Whole electrons as constraints: FCO⁺ as the C–O bond stretches, (8e, 8o)

The model geometry is linear, with these bond lengths in Å: C–O 1.12; C–F 1.19. From there C–O is set to r = 1.12, 1.6, 1.9 and 2.2 Å, the pieces moving rigidly. At each point H is the Coulomb Hamiltonian of 8 electrons in the 8 active orbitals of a ¹A₁ CASSCF/cc-pVDZ solution, with 7 inner orbitals (5 a₁, 1 b₁, 1 b₂) kept full. This finite model is defined by its integrals in double precision, and its lower bounds say nothing about the continuum.

The active orbitals are rotated to diagonalize their Löwdin population on one side of the bond, A (O), assigned to A if that exceeds ½, and made natural within each side. At 2.2 Å, A has orbitals 1, 2 and 3 of these (C2v labels):
1 (b₁): O 2pπ
2 (b₂): O 2pπ
3 (a₁): O 2pσ
4 (a₁): σ(C–F); F 2p 67%, C 2p 14%
5 (a₁): σ on C; C 2s 70%, C 2p 26%
6 (b₁): C 2pπ
7 (b₂): C 2pπ
8 (a₁): σ*(C–F); C 2p 43%, F 2p 18%, non-valence 17%

E(r) is H's lowest singlet eigenvalue, in millihartree (mEh) from −211.952 hartree, and the stretching energy is E(2.2 Å) − E(1.12 Å). Do the density-matrix lower bounds share out fractions of an electron, and what does it buy to forbid that?

Energy bounds are rounded outwards (lower ones down, upper ones up). The gaps and percentages that follow come from the printed numbers.

⟨H⟩ is linear in the one- and two-electron density matrices (the moments), so its minimum under conditions that every state obeys is a lower bound, here certified in interval arithmetic. The minimizing moments are called the optimum. With annihilators a, occupations n = a†a and their total N, ⟨B†B⟩ ≥ 0 for any linear combination B of monomials aa (D), a†a† (Q) or a†a (G). For aaa (T1) or a†aa (T2), the three-electron terms cancel in ⟨B†B + BB†⟩ ≥ 0. The moments are spin-invariant, and obey the sum rules ⟨X(N − 8)⟩ = ⟨XS_z⟩ = 0 for X = 1 or a†a.

A count K, meaning a sum of occupations with integer coefficients, has integer eigenvalues, so ⟨(K − j)(K − j − 1)⟩ ≥ 0 for every whole j. This cut is linear in the moments. It says that if ⟨K⟩ has the fractional part f, then K's variance is at least f(1 − f), where G only asks for 0.

Full CI gives a numerically exact trial state Ψ, and a stretching energy of 348.741 mEh. Each lower bound below is followed by its gap to the trial energy, as a share of that. N_A counts the active electrons on A, and is listed by its mean and variance (rounded and uncertified). A ! marks a variance that no state could have.
r | E ≤ | N_A in Ψ | E ≥ by DQG | its N_A | E ≥ by DQG+T1+T2 | its N_A
1.12 Å | −0.381 | 3.701, 0.796 | −11.08 (3.1%) | 3.697, 0.768 | −1.193 (0.23%) | 3.700, 0.790
1.6 Å | 197.77 | 3.860, 0.497 | 171.5 (7.5%) | 3.837, 0.434 | 193.45 (1.2%) | 3.853, 0.473
1.9 Å | 305.09 | 3.862, 0.338 | 267.7 (11%) | 3.812, 0.255 | 294.84 (2.9%) | 3.828, 0.296
2.2 Å | 348.36 | 3.987, 0.076 | 322.6 (7.4%) | 3.878, 0.087 ! | 344.48 (1.1%) | 3.934, 0.088
So at 2.2 Å, DQG shares the charge between the sides as no state or mixture of states could.

At 2.2 Å, Ψ has the leading weights |22022000⟩ 0.600, |02222000⟩ 0.110, |20222000⟩ 0.110, |22121000⟩ 0.029 (digits are occupations), and the mean occupations 1.71, 1.71, 0.57, 1.99, 1.82, 0.10, 0.10, 0.01. The DQG optimum has 1.62, 1.62, 0.64, 1.98, 1.73, 0.20, 0.20, 0.02. A search over coefficients 0 and ±1 now adds, at first one at a time, cuts that are violated by over 0.001 (n with no arrow counts both spins). Each line describes the optimum under the cuts above it, only the first few are shown, and a sum marked ≈ was taken before rounding. From DQG, each line's cut is the best of up to six tried, except an opening one for N_A.

From DQG, where E ≥ 322.6:
K = N_A = n₁ + n₂ + n₃ has the mean 3.878 and the variance 0.087, below 0.878×0.122 = 0.107 (in Ψ, 3.987 and 0.076). Imposing ⟨(K − 3)(K − 4)⟩ ≥ 0 gives E ≥ 322.9, with 1.2% of the gap closed.
K = n₄ + n₈ − n₅↑ has the mean 1.137 and the variance 0.106, below 0.137×0.863 = 0.118 (in Ψ, 1.091 and 0.088). Imposing ⟨(K − 1)(K − 2)⟩ ≥ 0 gives E ≥ 323.5, with 3.5% of the gap closed so far.
K = n₁↓ + n₆↓ − n₆↑ has the mean 0.8131 and the variance 0.1421, below 0.8131×0.1869 = 0.1520 (in Ψ, 0.8534 and 0.1289). Imposing ⟨K(K − 1)⟩ ≥ 0 gains next to nothing.
K = n₄↑ + n₇↓ + n₈↑ has the mean 1.0969 and the variance 0.0843, below 0.0969×0.9031 = 0.0875 (in Ψ, 1.0483 and 0.0470). Imposing ⟨(K − 1)(K − 2)⟩ ≥ 0 gives E ≥ 323.6, with 3.9% of the gap closed so far.
K = n₄↑ + n₆↓ + n₈↑ has the mean 1.0952 and the variance 0.0802, below 0.0952×0.9048 = 0.0861 (in Ψ, 1.0483 and 0.0470). Imposing ⟨(K − 1)(K − 2)⟩ ≥ 0 gives E ≥ 324.1, with 5.8% of the gap closed so far.

At 1.6 Å, the orbitals are 1 [O 2pπ, b₁], 2 [O 2pπ, b₂], 3 [O 2pσ, a₁], 4 [σ(C–F), a₁], 5 [σ on C, a₁], 6 [C 2pπ, b₁], 7 [C 2pπ, b₂] and 8 [σ*(C–F), a₁], with the first 3 on A. Ψ has the leading weights |12121100⟩ 0.188, |21121010⟩ 0.188, |11121110⟩ 0.112, |22022000⟩ 0.091, and the mean occupations 1.47, 1.47, 0.91, 1.98, 1.09, 0.53, 0.53, 0.02. The DQG optimum has 1.46, 1.46, 0.91, 1.98, 1.09, 0.54, 0.54, 0.02.

From DQG, where E ≥ 171.5:
K = n₄↑ + n₇↓ + n₈↑ has the mean 1.2683 and the variance 0.1930, below 0.2683×0.7317 = 0.1963 (in Ψ, 1.2635 and 0.1962). Imposing ⟨(K − 1)(K − 2)⟩ ≥ 0 gives E ≥ 171.6, with 0.4% of the gap closed.
K = n₄↑ + n₆↓ + n₈↑ has the mean 1.2675 and the variance 0.1908, below 0.2675×0.7325 = 0.1959 (in Ψ, 1.2635 and 0.1962). Imposing ⟨(K − 1)(K − 2)⟩ ≥ 0 gives E ≥ 171.9, with 1.5% of the gap closed so far.

The lower bounds after up to 18 such cuts each (at most 12 a round), with the share of each gap that the cut for N_A alone closes, and that all of them close (– if the search found none violated by over 0.001 at the start, or there was no gap):
r | DQG and cuts | N_A alone | all cuts | DQG+T1+T2 and cuts | N_A alone | all cuts
1.12 Å | −11.01 (3.0%) | – | 0.7% | −1.193 (0.23%) | – | –
1.6 Å | 172.0 (7.4%) | – | 1.9% | 193.45 (1.2%) | – | –
1.9 Å | 268.7 (10%) | – | 2.7% | 294.84 (2.9%) | – | –
2.2 Å | 324.2 (6.9%) | 1.2% (E ≥ 322.9) | 6.2% | 344.48 (1.1%) | – | –

At 2.2 Å, DQG with cuts (16 s, the whole search included) is still looser than DQG+T1+T2 without (4.3 s). In this orbital space the stretching energy is at least 322.6 − (−0.381) = 322.981 mEh by DQG, and at least 344.48 − (−0.381) = 344.861 by DQG+T1+T2.